Free energy of the hard-core lattice gas on the triangular lattice

The infinite triangular lattice has a site at each integer (x,y). Bonds join sites that differ by (1,0), (0,1) or (1,−1). Each site holds n = 0 or 1 particles. The Boltzmann weight has a factor (1 − nᵢnⱼ) for each bond and 2^nᵢ for each site. Z sums these weights on a box of N sites with free boundaries. Bound p = lim (ln Z)/N, which is −βf per site.

Bounds are rounded outwards (lower ones down, upper ones up). Gaps and percentages come from the printed numbers, unless stated otherwise.

Label sublattices by x − y mod 3, and give the states 0, 1 independent probabilities (1, 0) on sublattice 0 and sublattice 1; (1/3, 2/3) on sublattice 2, which breaks no exclusion. By Gibbs–Bogoliubov, p is at least any state's entropy plus its mean log weight, here 0.2122 + (2/9) ln 2, so p ≥ 0.3662.

Order the sites by y, then x, and write the weight as a product of one factor W per site, which depends on that site and on a few earlier ones, its shield. Summing over the last site turns its W into a number R(shield), and so on backwards, so each site multiplies Z by between min R and max R. Moving a positive factor from some sites in one W to their translates in another leaves p unchanged, and can make R more even. Site 0 is the origin, and its shield is the first k of 1, 2, … = (−1,0), (1,−1), (0,−1), (2,−1), (3,−1), (−2,0), (4,−1), (−3,0), (5,−1), (−4,0), (6,−1), (−5,0), (7,−1), (−6,0). States that break an exclusion within the shield cannot occur, and are left out.

With nothing moved, only the sites that interact with site 0 matter.
With the exclusion already obeyed on 1–3 and 2–3, W = (1 − n₀n₁)(1 − n₀n₂)(1 − n₀n₃) · 2^n₀, so R(000) = 1 + 2 = 3, and otherwise R = 1.
Hence 1 ≤ e^p ≤ 3, and 0.000 ≤ p ≤ 1.099.

At k = 3, move factors from 1 to 0; 2 to 0 and 3 to 0.
With the exclusion already obeyed on 1–3 and 2–3, W = (1 − n₀n₁)(1 − n₀n₂)(1 − n₀n₃) · 2^n₀ · (10/13)^(2n₀ − n₁ − n₂) · (7/12)^(n₀ − n₃), so R(000) = 1 + 350/507 = 857/507, R(001) = 12/7, R(010) = R(100) = 13/10, R(110) = 169/100.
Hence 13/10 ≤ e^p ≤ 12/7, and 0.262 ≤ p ≤ 0.539.

At k = 4, move factors from 1 to 0; 2 to 0; 4 to 0; 3 to 0 and 1,2 to 0,4.
With the exclusion already obeyed on 1–3, 2–3 and 2–4, W = (1 − n₀n₁)(1 − n₀n₂)(1 − n₀n₃) · 2^n₀ · (23/38)^(2n₀ − n₁ − n₃) · (21/32)^(n₀ − n₀n₄ + n₁n₂ − n₂) · (38/35)^(n₀ − n₄), so R(0000) = 1 + 0.522 = 1.522, R(0001) = 0.921 + 0.733 = 1.654, R(0010) = R(1000) = R(1100) = 1.652, R(0011) = R(1001) = 1.522, R(0100) = 1.524.
Hence, rounding outwards, 1.521 ≤ e^p ≤ 1.654, and 0.419 ≤ p ≤ 0.504.

Next, arbitrary moved factors are optimized for each side separately, the lower one by a local search. The upper bound is then the Markov entropy decomposition, which replaces the entropy per site by that of a site given its shield. Gaps are relative to Δ ≈ 0.455, the midpoint of the best bounds.
k | shield states | p ≥ | p ≤ | gap/Δ | time
3 | 5 | 0.434 | 0.529 | 21% | 0.08 s
4 | 8 | 0.434 | 0.470 | 7.9% | 0.08 s
5 | 13 | 0.434 | 0.470 | 7.9% | 0.08 s
6 | 21 | 0.4522 | 0.4610 | 1.9% | 0.09 s
8 | 55 | 0.4543 | 0.4566 | 0.51% | 0.1 s
10 | 144 | 0.45491 | 0.45576 | 0.19% | 0.1 s
12 | 377 | 0.45537 | 0.45564 | 0.059% | 0.3 s
14 | 987 | 0.455437 | 0.455519 | 0.018% | 1 s

Adding (−2,0) at k = 6 divides the gap by 4.1, while adding (3,−1) at k = 5 doesn't change it to the digits shown. The Bethe approximation, 0.4907, lies 7.7% of Δ above the best upper bound. At k = 12, the upper bound is 1.099 with nothing moved, 0.5281 with one-site factors, 0.45812 with pairs, 0.45565 with triples and 0.45564 with four-site factors, as with all factors. Leaving one site that doesn't interact with site 0 out of the k = 12 shield raises the unrounded upper bound by these shares of Δ: (2,−1) 8.6%, (3,−1) 1.1%, (−2,0) 1.4%, (4,−1) 0.39%, (−3,0) 1.0%, (5,−1) 0.20%, (−4,0) 0.079%, (6,−1) 0.0022%, (−5,0) 0.024%.

The local distribution that attains the k = 14 upper bound has, uncertified, ⟨nᵢ⟩ = 0.190, against 0.222 in the product state. With the weight 2^(nᵢ) changed to w^(nᵢ), w = 100/51 gives p ≤ 0.451765 and w = 51/25 gives p ≤ 0.459289. As p is convex in ln w, with slope ⟨nᵢ⟩, chords to p ≥ 0.455437 prove 0.1854 ≤ ⟨nᵢ⟩ ≤ 0.1946, averaged over sites. For the entropy s = p − ⟨nᵢ⟩ ln(2) that means 0.3205 ≤ s ≤ 0.3271, out of ln 2 = 0.693.